Free energy of a spin-3/2 Heisenberg cluster on a ring of 5

Quantum spins a, b, c, d, e of size 3/2 have H = ΣJ S·S′ = a·b + b·c + c·d + d·e + 2 a·e. With ħ and Boltzmann's constant 1, bound F = −T ln Z at T = 5.

Bounds are rounded outwards (lower ones down, upper ones up), and the gaps between them come from the printed numbers.

There are 4⁵ = 1024 states. With X = S(S + 1) = 15/4, the means mₙ of Hⁿ over them are m₁ = 0, m₂ = ΣJ²XX′/3 = (4×(15/4)² + 4×(15/4)²)/3 = 75/2 and, with no triangles, m₃ = −ΣJ³XX′/6 = −(4×(15/4)² + 8×(15/4)²)/6 = −225/8. Exact integer traces give the next ones as 27675/8, −92475/16, 115078995/256, −582682065/512.

Adding angular momenta, b·(a + c) ≥ −6, 2 a·e ≥ −15/2 and d·(c + e) ≥ −6, so H ≥ −39/2. Parallel spins give the ceiling 27/2.

Z/1024 is the mean over the spectrum of φ(x) = exp(−(1/5)x), whose derivatives alternate in sign. A Gauss, Radau or Lobatto rule replaces the spectrum by a few weighted nodes with the same first K moments. It fixes none, one or both of those two ends as nodes, and the others are the roots of an orthogonal polynomial. By Hermite's remainder it overestimates Z if it has a node at −39/2, and otherwise underestimates it.
K = 2: Radau gives (50/557) φ(−39/2) + (507/557) φ(25/13) ≈ 4.4347 + 0.6196, so F ≥ −42.759.
   Radau gives (243/293) φ(−25/9) + (50/293) φ(27/2) ≈ 1.4455 + 0.0115, so F ≤ −36.539.
K = 3: Lobatto gives 0.04185 φ(−39/2) + 0.8432 φ(−75/86) + 0.1149 φ(27/2) ≈ 2.0675 + 1.0039 + 0.0077, so F ≥ −40.281.
   Gauss, from the roots of 4x² + 3x − 150, gives 0.46944 φ((−3 − √2409)/8) + 0.53056 φ((−3 + √2409)/8) ≈ 1.72603 + 0.16765, so F ≤ −37.849.
K = 4: Radau, from the roots of 3500x² − 8646x − 109575, gives 0.015595 φ(−39/2) + 0.57177 φ(−4.4948) + 0.4126 φ(6.965) ≈ 0.7704 + 1.4049 + 0.1025, so F ≥ −38.774.
   Radau, from the roots of 1652x² + 9042x − 40275, gives 0.31072 φ(−8.3819) + 0.6327 φ(2.909) + 0.05661 φ(27/2) ≈ 1.6612 + 0.3536 + 0.0038, so F ≤ −38.169.
K = 5: Lobatto, from the roots of 182924x² + 474922x − 4918575, gives 0.007409 φ(−39/2) + 0.40112 φ(−6.6436) + 0.5475 φ(4.047) + 0.04395 φ(27/2) ≈ 0.3660 + 1.5147 + 0.2437 + 0.0030, so F ≥ −38.432.
   Gauss, from the roots of x³ + 1.0484x² − 91.464x − 11.192, gives 0.191388 φ(−10.0439) + 0.5899 φ(−0.1222) + 0.2187 φ(9.118) ≈ 1.4266 + 0.6045 + 0.0353, so F ≤ −38.286.
K = 6: Radau, from the roots of x³ − 2.874x² − 81.77x + 111.6, gives 0.003571 φ(−39/2) + 0.2711 φ(−8.417) + 0.5647 φ(1.331) + 0.1606 φ(9.959) ≈ 0.1764 + 1.4596 + 0.4327 + 0.0219, so F ≥ −38.345.
   Radau, from the roots of x³ + 7.956x² − 53.66x − 179.6, gives 0.12006 φ(−11.298) + 0.47934 φ(−2.652) + 0.37045 φ(5.994) + 0.030145 φ(27/2) ≈ 1.1501 + 0.8147 + 0.1117 + 0.0020, so F ≤ −38.315.

Twenty traces took 0.4 s. Gaps are relative to −T ln 1024 − F, which is 3.67 at the last row's midpoint.
K | F ≥ | F ≤ | gap
6 | −38.345 | −38.315 | 0.82%
7 | −38.3264 | −38.3213 | 0.14%
8 | −38.32346 | −38.32261 | 0.023%
9 | −38.32292 | −38.32280 | 0.0033%
10 | −38.322850 | −38.322833 | 0.00046%
11 | −38.3228389 | −38.3228371 | 4.9×10⁻⁵%
For the lower bound at K = 6, the bond-by-bond floor −45/2 gives −38.355, and the floor −15.52 from a certified diagonalization gives −38.334.

The susceptibility has χT = tr M²e^(−H/T)/Z, with M = ΣSᶻ. The same rules bound that trace, on the spectrum weighted by M², and it is divided by the opposite bound on Z. The mean of M² over all states is ΣX/3 = 25/4, that of M²H is (2/9)ΣJXX′ = 75/4, and higher powers of H give 4425/16, 28965/16, 1780775/64, 30289955/128. With K = 12:
T | F ≥ | F ≤ | χT ≥ | χT ≤
20 | −139.575 | −139.574 | 5.367 | 5.368
10 | −71.203 | −71.202 | 4.601 | 4.602
5 | −38.323 | −38.322 | 3.415 | 3.416
5/2 | −23.783 | −23.781 | 2.088 | 2.090
5/4 | −18.28 | −18.20 | 1.05 | 1.24